Free energy of the Ising antiferromagnet on a three-dimensional net with coordination 3, 4, 5 and 6

The infinite net has sites A, B, C and D in each cell (x,y,z). The bonds are A–B, A–C, A–D(0,−1,0), B–B(0,0,1), B–C(−1,0,0), B–D, B–D(−1,−1,0), C–C(0,0,1), C–D and their translates, where a bare letter means cell 0. Each site has a spin + or −, and δᵢⱼ is 1 for equal spins and 0 otherwise. The Boltzmann weight has a factor (3/5)^δᵢⱼ for each bond. Up to a shift of the energy's zero, that is H = −ΣJσᵢσⱼ with βJ = −0.255. Z sums these weights on a box of N sites with free boundaries. Bound p = lim (ln Z)/N, which is −βf per site.

Bounds are rounded outwards (lower ones down, upper ones up), and the gaps between them come from the printed numbers.

Label sublattices by x + y + z mod 2, and give the states +, − independent probabilities (3/11, 8/11) on A₀; (8/11, 3/11) on A₁; (7/8, 1/8) on B₀; (1/8, 7/8) on B₁; (5/6, 1/6) on C₀; (1/6, 5/6) on C₁; (1/5, 4/5) on D₀; (4/5, 1/5) on D₁. By Gibbs–Bogoliubov, p is at least any state's entropy plus its mean log weight, here 0.4784 + 0.6595 ln(3/5), so p ≥ 0.1415.

Order the sites by z, then y, then x, then letter, and write the weight as a product of one factor W per site, which depends on that site and on a few earlier ones, its shield. Summing over the last site turns its W into a number R(shield), and so on backwards, so each site multiplies Z by between min R and max R. Moving a positive factor from some sites in one W to their translates in another leaves p unchanged, and can make R more even. Each site is numbered 0, and its shield 1, 2, … is the first k of its list, but always includes those before the semicolon, with which it interacts.
A: D(0,−1,0); C(−1,0,0), C(0,0,−1), B(0,0,−1), D(−1,−1,0), B(1,0,−1), B(1,1,−1), D(1,−1,0), C(0,1,−1), D(−1,0,0)
B: A, C(−1,0,0), D(−1,−1,0), B(0,0,−1); B(1,1,−1), C(0,0,−1), C(0,1,−1), C(−1,−1,0), B(−1,−1,0), B(1,0,−1)
C: A, C(0,0,−1); B, B(1,0,−1), D(0,−1,0), B(1,1,−1), D(1,−1,0), C(1,0,−1), C(0,1,−1), B(2,1,−1)
D: C, B; B(1,1,−1), C(0,1,−1), D(−1,0,0), B(0,1,−1), C(1,1,−1), B(2,2,−1), C(−1,1,−1), B(1,2,−1)
Shield states are listed up to reversing all spins.

With nothing moved, only the sites that interact with site 0 matter.
A: W = (3/5)^δ₀₁, and R = 3/5 + 1 = 8/5 always.
B: W = (3/5)^(δ₀₁ + δ₀₂ + δ₀₃ + δ₀₄), so R(++++) = 81/625 + 1 = 706/625, R(++−−) = R(+−+−) = R(+−−+) = 2×9/25 = 18/25, and otherwise R = 102/125.
C: W = (3/5)^(δ₀₁ + δ₀₂), so R(++) = 9/25 + 1 = 34/25, R(+−) = 2×3/5 = 6/5.
D: W = (3/5)^(δ₀₁ + δ₀₂), so R(++) = 9/25 + 1 = 34/25, R(+−) = 2×3/5 = 6/5.
Hence 8/5 × 18/25 × 6/5 × 6/5 ≤ e^(4p) ≤ 8/5 × 706/625 × 34/25 × 34/25, and 0.126 ≤ p ≤ 0.302.

At k = 3, move factors from 1,2 of C to 0,3 of A and 1,2 of D to 0,3 of C.
A: W = (3/5)^δ₀₁ · (10/9)^δ₀₃, so R(+++) = R(+−+) = 2/3 + 1 = 5/3, R(++−) = R(+−−) = 3/5 + 10/9 = 77/45.
B: W = (3/5)^(δ₀₁ + δ₀₂ + δ₀₃ + δ₀₄), so R(++++) = 81/625 + 1 = 706/625, R(++−−) = R(+−+−) = R(+−−+) = 2×9/25 = 18/25, and otherwise R = 102/125.
C: W = (3/5)^(δ₀₁ + δ₀₂) · (9/10)^δ₁₂ · (8/7)^δ₀₃, so R(+++) = 0.370 + 0.900 = 1.270, R(++−) = 0.324 + 1.029 = 1.353, R(+−+) = R(+−−) = 0.686 + 0.600 = 1.286.
D: W = (3/5)^(δ₀₁ + δ₀₂) · (7/8)^δ₁₂, so R(+++) = R(++−) = 63/200 + 7/8 = 119/100, R(+−+) = R(+−−) = 2×3/5 = 6/5.
Hence, rounding outwards, 5/3 × 18/25 × 1.270 × 119/100 ≤ e^(4p) ≤ 77/45 × 706/625 × 1.353 × 6/5, and 0.148 ≤ p ≤ 0.286.

At k = 5, move factors from 1,2 of B to 0,2 of A; 1,3 of B to 0,5 of A; 1,4 of B to 0,4 of A; 2,3 of B to 0,5 of C; 2,4 of B to 0,4 of C; 3,4 of B to 0,3 of D; 1,2 of C to 0,3 of A and 1,2 of D to 0,3 of C.
A: W = (3/5)^δ₀₁ · (10/9)^(δ₀₂ + δ₀₄ + δ₀₅) · (17/16)^δ₀₃, so R(+++++) = 0.874 + 1 = 1.874, R(++++−) = R(+++−+) = R(+−+++) = 1.898, R(+++−−) = R(+−++−) = R(+−+−+) = 1.943, R(++−++) = 1.886, R(++−+−) = R(++−−+) = R(+−−++) = 1.921, R(++−−−) = R(+−−+−) = R(+−−−+) = 1.978, R(+−+−−) = 2.009, R(+−−−−) = 0.600 + 1.457 = 2.057.
B: W = (3/5)^(δ₀₁ + δ₀₂ + δ₀₃ + δ₀₄) · (9/10)^(δ₁₂ + δ₁₃ + δ₁₄ + δ₂₃ + δ₂₄ + δ₃₄), so R(+++++) = R(++++−) = 0.0689 + 0.5314 = 0.6003, R(++−−+) = R(++−−−) = R(+−+−+) = R(+−+−−) = R(+−−++) = R(+−−+−) = 2×0.2916 = 0.5832, and otherwise R = 0.5949.
C: W = (3/5)^(δ₀₁ + δ₀₂) · (10/9)^(δ₀₄ + δ₀₅) · (16/17)^δ₁₂ · (11/10)^δ₀₃, so R(+++++) = 1.401, R(++++−) = R(+++−+) = 1.460, R(+++−−) = 1.535, R(++−++) = 1.454, R(++−+−) = R(++−−+) = 1.527, R(++−−−) = 0.339 + 1.278 = 1.617, R(+−+++) = R(+−−−−) = 1.415, R(+−+−−) = R(+−−++) = 1.401, and otherwise R = 1.400.
D: W = (3/5)^(δ₀₁ + δ₀₂) · (10/9)^δ₀₃ · (10/11)^δ₁₂, so R(+++++) = R(++++−) = R(+++−+) = R(+++−−) = 4/11 + 10/11 = 14/11, R(++−++) = R(++−+−) = R(++−−+) = R(++−−−) = 18/55 + 100/99 = 662/495, and otherwise R = 19/15.
Hence, rounding outwards, 1.874 × 0.5832 × 1.400 × 19/15 ≤ e^(4p) ≤ 2.058 × 0.6004 × 1.617 × 662/495, and 0.165 ≤ p ≤ 0.246.

Next, arbitrary moved factors are optimized for each side separately, the lower one by a local search. The upper bound is then the Markov entropy decomposition, which replaces the entropy per site by that of a site given its shield. Gaps are relative to Δ = p − 0.1185, the gain over uniformly random states, which is 0.0775 at the midpoint of the best bounds.
k | shield states | p ≥ | p ≤ | gap/Δ | time
1 | 13 | 0.126 | 0.302 | 227% | 0.09 s
2 | 14 | 0.126 | 0.275 | 192% | 0.1 s
3 | 20 | 0.151 | 0.245 | 121% | 0.1 s
4 | 32 | 0.162 | 0.230 | 88% | 0.1 s
6 | 128 | 0.184 | 0.210 | 34% | 0.2 s
8 | 512 | 0.187 | 0.206 | 25% | 0.4 s
10 | 2,048 | 0.189 | 0.203 | 18% | 1 s

The table's lower bounds first beat the product state's at k = 3. The Bethe approximation, 0.1911, is not excluded by the bounds. At k = 8, the upper bound is 0.302 with nothing moved, no better with one-site factors, 0.207 with pairs, no better with triples and 0.206 with four-site factors, as with all factors.

The local distribution that attains the k = 10 upper bound has, uncertified, ⟨δᵢⱼ⟩ = 0.328, against 0.293 in the product state. With the weight (3/5)^(δᵢⱼ) changed to w^(δᵢⱼ), the bounds on p are these.
w | product state ≥ | k = 8 ≥ | k = 8 ≤
1/4 | 0.005 | −0.466 | 0.006
2/5 | 0.026 | −0.139 | 0.036
1/2 | 0.063 | 0.034 | 0.099
3/5 | 0.141 | 0.187 | 0.206
2/3 | 0.236 | 0.2814 | 0.2881
3/4 | 0.369 | 0.3923 | 0.3939
5/6 | 0.488 | 0.49731 | 0.49755